Casimir bounds for Fe₈Cr₈ as a polyhedron of 4 triangles, 6 quadrilaterals and 4 pentagons

Sites 1, 3, 5, 7, 9, 11, 13, 15 are Fe³⁺ (s = 5/2); sites 2, 4, 6, 8, 10, 12, 14, 16 are Cr³⁺ (s = 3/2). H = Σ J Sᵢ·Sⱼ over 28 bonds (model values, cm⁻¹):
J = 60 on 5–7, 13–15
J = 12 on the path 1–2–…–16, 1–4, 1–6, 2–15, 3–16, 5–8, 7–10, 9–12, 11–14, 13–16
J = 10 on 6–14, 8–16
Bound E₀, the lowest of its 1.1×10¹¹ energies, by splitting H into solvable pieces.

Bounds, including those in the coupled state's steps, are rounded outwards (lower ones down, upper ones up). Gaps, the slack and its shares come from the printed numbers.

If H is a sum of pieces, E₀ is at least the sum of their lowest eigenvalues. S(A) sums the spins on the sites A, so S(A)² = Σ s(s+1) + 2Σ Sᵢ·Sⱼ. Two such spins of sizes a and b, coupled to c (written a ⊗ b → c), have S(A)·S(B) = [c(c+1) − a(a+1) − b(b+1)]/2. Images are under the 4 symmetries generated by (1 9)(2 12)(3 11)(4 10)(5 7)(6 8)(13 15)(14 16) and (1 11)(2 10)(3 9)(4 12)(5 13)(6 14)(7 15)(8 16).

Minimizing each bond, E₀ ≥ −24×12×(3/2)×(5/2 + 1) − 2×60×(5/2)×(5/2 + 1) − 2×10×(3/2)×(3/2 + 1) = −2637. That would need S₅·S(4,6,7,8) = −3×5.25 − 8.75 = −24.5, below its minimum −20.

A star is a site with some of its neighbours. A linear program shares the couplings among stars:
  12 S₅·S(4,6,7,8) ≥ −12×(5/2)×(7 + 1) = −240; likewise S₇·S(5,6,8,10), S₁₃·S(12,14,15,16) and S₁₅·S(2,13,14,16)
  7 S₁·S(2,4,6) ≥ −7×(5/2)×(9/2 + 1) = −96.25; likewise S₃·S(2,4,16), S₉·S(8,10,12) and S₁₁·S(10,12,14)
  5 S₂·S(1,3) ≥ −5×(3/2)×(5 + 1) = −45; likewise S₄·S(1,3), S₁₀·S(9,11) and S₁₂·S(9,11)
  5 S₆·S(1,14) ≥ −5×(3/2)×(4 + 1) = −37.5; likewise S₈·S(9,16), S₁₄·S(6,11) and S₁₆·S(3,8)
  36 S₅·S₇ ≥ −36×(5/2)×(5/2 + 1) = −315; likewise S₁₃·S₁₅
Pairs in several pieces get their full J: 7 + 5 = 12 on 1–2, 1–4, 1–6; 36 + 2×12 = 60 on 5–7; 2×5 = 10 on 6–14 (and pairs equivalent by symmetry). So E₀ ≥ −4×240 − 4×96.25 − 4×45 − 4×37.5 − 2×315 = −2305. No weights do better: ⟨Sᵢ·Sⱼ⟩ = −5.25 on 1–2; −3.75 on 1–4, 2–15, 5–6, 5–8; −4.75 on 1–6; −8.75 on 5–7; −2.75 on 6–14 (and images) obeys all such inequalities at this energy. But it makes S(5,6,7)² = 21.25 + 2×(−2×3.75 − 8.75) = −11.25, below its minimum 0.75.

Adding triangles:
  7 S₁·S(2,4,6) ≥ −7×(5/2)×(9/2 + 1) = −96.25; likewise S₃·S(2,4,16), S₉·S(8,10,12) and S₁₁·S(10,12,14)
  5 S₂·S(1,3) ≥ −5×(3/2)×(5 + 1) = −45; likewise S₄·S(1,3), S₁₀·S(9,11) and S₁₂·S(9,11)
  12 S₅·S(4,7) ≥ −12×(5/2)×(4 + 1) = −150; likewise S₇·S(5,10), S₁₃·S(12,15) and S₁₅·S(2,13)
  6 S(5,6,7)² ≥ 6×(1/2)×(3/2) = 4.5; likewise S(5,7,8)², S(13,14,15)² and S(13,15,16)²
  5 S₆·S(1,14) ≥ −5×(3/2)×(4 + 1) = −37.5; likewise S₈·S(9,16), S₁₄·S(6,11) and S₁₆·S(3,8)
  12 S₅·S₇ ≥ −12×(5/2)×(5/2 + 1) = −105; likewise S₁₃·S₁₅
Pairs in several pieces get their full J: 7 + 5 = 12 on 1–2, 1–4, 1–6; 5×12 = 60 on 5–7; 2×5 = 10 on 6–14 (and pairs equivalent by symmetry). Subtract the squares' s(s+1) terms, 48×8.75 + 24×3.75 = 510. So E₀ ≥ −4×96.25 − 4×45 − 4×150 + 4×4.5 − 4×37.5 − 2×105 − 510 = −2017. Bicliques such as S(1,3)·S(2,4) gain nothing.

S(A)², S(B)² and S(A)·S(B) commute, so mixed pieces are solvable too, bonded or not:
  6 S₁·S(2,4,6) ≥ −6×(5/2)×(9/2 + 1) = −82.5; likewise S₃·S(2,4,16), S₉·S(8,10,12) and S₁₁·S(10,12,14)
  6 S₂·S(1,3,15) ≥ −6×(3/2)×(15/2 + 1) = −76.5; likewise S₄·S(1,3,5), S₁₀·S(7,9,11) and S₁₂·S(9,11,13)
  12 S(5,7)·S(6,8) + 24 S(5,7)² is least at 1 ⊗ 3 → 2: 12×(−4) + 24×2 = 0 [2 images]
  6 S₅·S(4,7) ≥ −6×(5/2)×(4 + 1) = −75; likewise S₇·S(5,10), S₁₃·S(12,15) and S₁₅·S(2,13)
  5 S₆·S(1,14) ≥ −5×(3/2)×(4 + 1) = −37.5; likewise S₈·S(9,16), S₁₄·S(6,11) and S₁₆·S(3,8)
  S₁·S₆ ≥ −(3/2)×(5/2 + 1) = −5.25; likewise S₃·S₁₆, S₈·S₉ and S₁₁·S₁₄
Pairs in several pieces get their full J: 2×6 = 12 on 1–2, 1–4, 2–15; 6 + 5 + 1 = 12 on 1–6; 48 + 2×6 = 60 on 5–7; 2×5 = 10 on 6–14 (and pairs equivalent by symmetry). Subtract the squares' s(s+1) terms, 96×8.75 = 840. So E₀ ≥ −4×82.5 − 4×76.5 − 4×75 − 4×37.5 − 4×5.25 − 840 = −1947.

Any state's mean energy bounds E₀ from above. A collinear state with 2, 4, 6, 7, 9, 11, 13, 16 down frustrates 5–8, 6–7, 13–16, 14–15 and gives −2×375 − 20×45 − 2×22.5 + 4×45 = −1515. In a coupled state Sᵢ acts as gᵢS(A) (projection theorem), with g = 1 at first. Joining A to B adds the energy K times the product S(A)·S(B), where K = Σ J gᵢgⱼ over the bonds between them:
  Align S(1,3) to 5: g = 1/2.
  Align S(2,4,6,16) to 6: g = 1/4.
  Align S(8,10,12,14) to 6: g = 1/4.
  Align S(9,11) to 5: g = 1/2.
  S(8,10,12,14) with S(9,11), 6 ⊗ 5 → 1: product (2 − 42 − 30)/2 = −35, K = 6×12×(1/4)×(1/2) = 9, energy −315; g scales by (42 − 35)/2 = 7/2 and −5/2.
  S₅ with S(8…12,14), 5/2 ⊗ 1 → 7/2: product (15.75 − 8.75 − 2)/2 = 2.5, K = 12×(7/8) = 10.5, energy 26.25; g scales by (8.75 + 2.5)/15.75 = 5/7 and 2/7.
  S(1,3) with S(2,4,6,16), 5 ⊗ 6 → 1: product (2 − 30 − 42)/2 = −35, K = 6×12×(1/4)×(1/2) = 9, energy −315; g scales by (30 − 35)/2 = −5/2 and 7/2.
  S(5,8…12,14) with S₇, 7/2 ⊗ 5/2 → 1: product (2 − 15.75 − 8.75)/2 = −11.25, K = 60×(5/7) + 2×12×(1/4) = 342/7, energy −7695/14; g scales by (15.75 − 11.25)/2 = 9/4 and −5/4.
  S(5,7…12,14) with S₁₅, 1 ⊗ 5/2 → 7/2: product (15.75 − 2 − 8.75)/2 = 2.5, K = 12×(9/16) = 6.75, energy 16.875; g scales by (2 + 2.5)/15.75 = 2/7 and 5/7.
  S(5,7…12,14,15) with S₁₃, 7/2 ⊗ 5/2 → 1: product (2 − 15.75 − 8.75)/2 = −11.25, K = 2×12×(9/56) + 60×(5/7) = 327/7, energy −14715/28; g scales by (15.75 − 11.25)/2 = 9/4 and −5/4.
  S(1,2,3,4,6,16) with S(5,7…15), 1 ⊗ 1 → 0: product (0 − 2 − 2)/2 = −2, K = 2×12×(7/8)×(45/28) + 2×12×(7/8)×(405/392) + 12×(−45/56)×(7/8) + 2×10×(81/224)×(7/8) + 12×(−5/4)×(7/8) = 18015/448, energy < −80.4.
So E₀ ≤ −2×315 + 26.25 − 7695/14 + 16.875 − 14715/28 − 80.4 < −1742.4, with S = 0.

method | certified E₀ | relative gap to −1838.1
28 bonds | ≥ −2637.0 | 43%
+ 120 stars | ≥ −2305.0 | 25%
+ 4 triangles | ≥ −2017.0 | 9.7%
+ 8 bicliques | ≥ −2017.0 | 9.7%
22 pieces as above | ≥ −1947.0 | 5.9%
best mixed pieces found on pairs, ≤ 6 connected sites, stars or bicliques (1 s) | ≥ −1945.9 | 5.9%
SDP, ⟨O†O⟩ ≥ 0 for O linear in the spins (36 moments, <0.1 s) | ≥ −2224.9 | 21%
SDP, O quadratic (1920 moments, 7 s) | ≥ −1847.2 | 0.50%
collinear | ≤ −1515.0 | 18%
coupled | ≤ −1742.4 | 5.2%
matrix-product state (80 multiplets kept, S = 0, 4 s) | ≤ −1838.1 | 0

Uncertified ⟨Sᵢ·Sⱼ⟩, averaged over images, in the matrix-product state (coupled state in brackets): −4.22 (−4.38) on 1–2, −4.25 (−4.38) on 1–4, −4.60 (−4.38) on 1–6, −3.20 (−2.31) on 2–15, −2.76 (−2.31) on 5–6, −8.32 (−8.04) on 5–7, 2.56 (1.80) on 5–8, −2.48 (−0.63) on 6–14. The last split's slack, −1838.1 + 1947 = 108.9, divides among its pieces by how far their means in that state (from unrounded correlations) exceed their minima:
piece | mean | minimum | share with images
12 S(5,7)·S(6,8) + 24 S(5,7)² | 16 | 0 | 29%
6 S₂·S(1,3,15) | −70.0 | −76.5 | 24%
6 S₅·S(4,7) | −69.1 | −75 | 22%
6 S₁·S(2,4,6) | −78.4 | −82.5 | 15%
5 S₆·S(1,14) | −35.4 | −37.5 | 8%
S₁·S₆ | −4.60 | −5.25 | 2%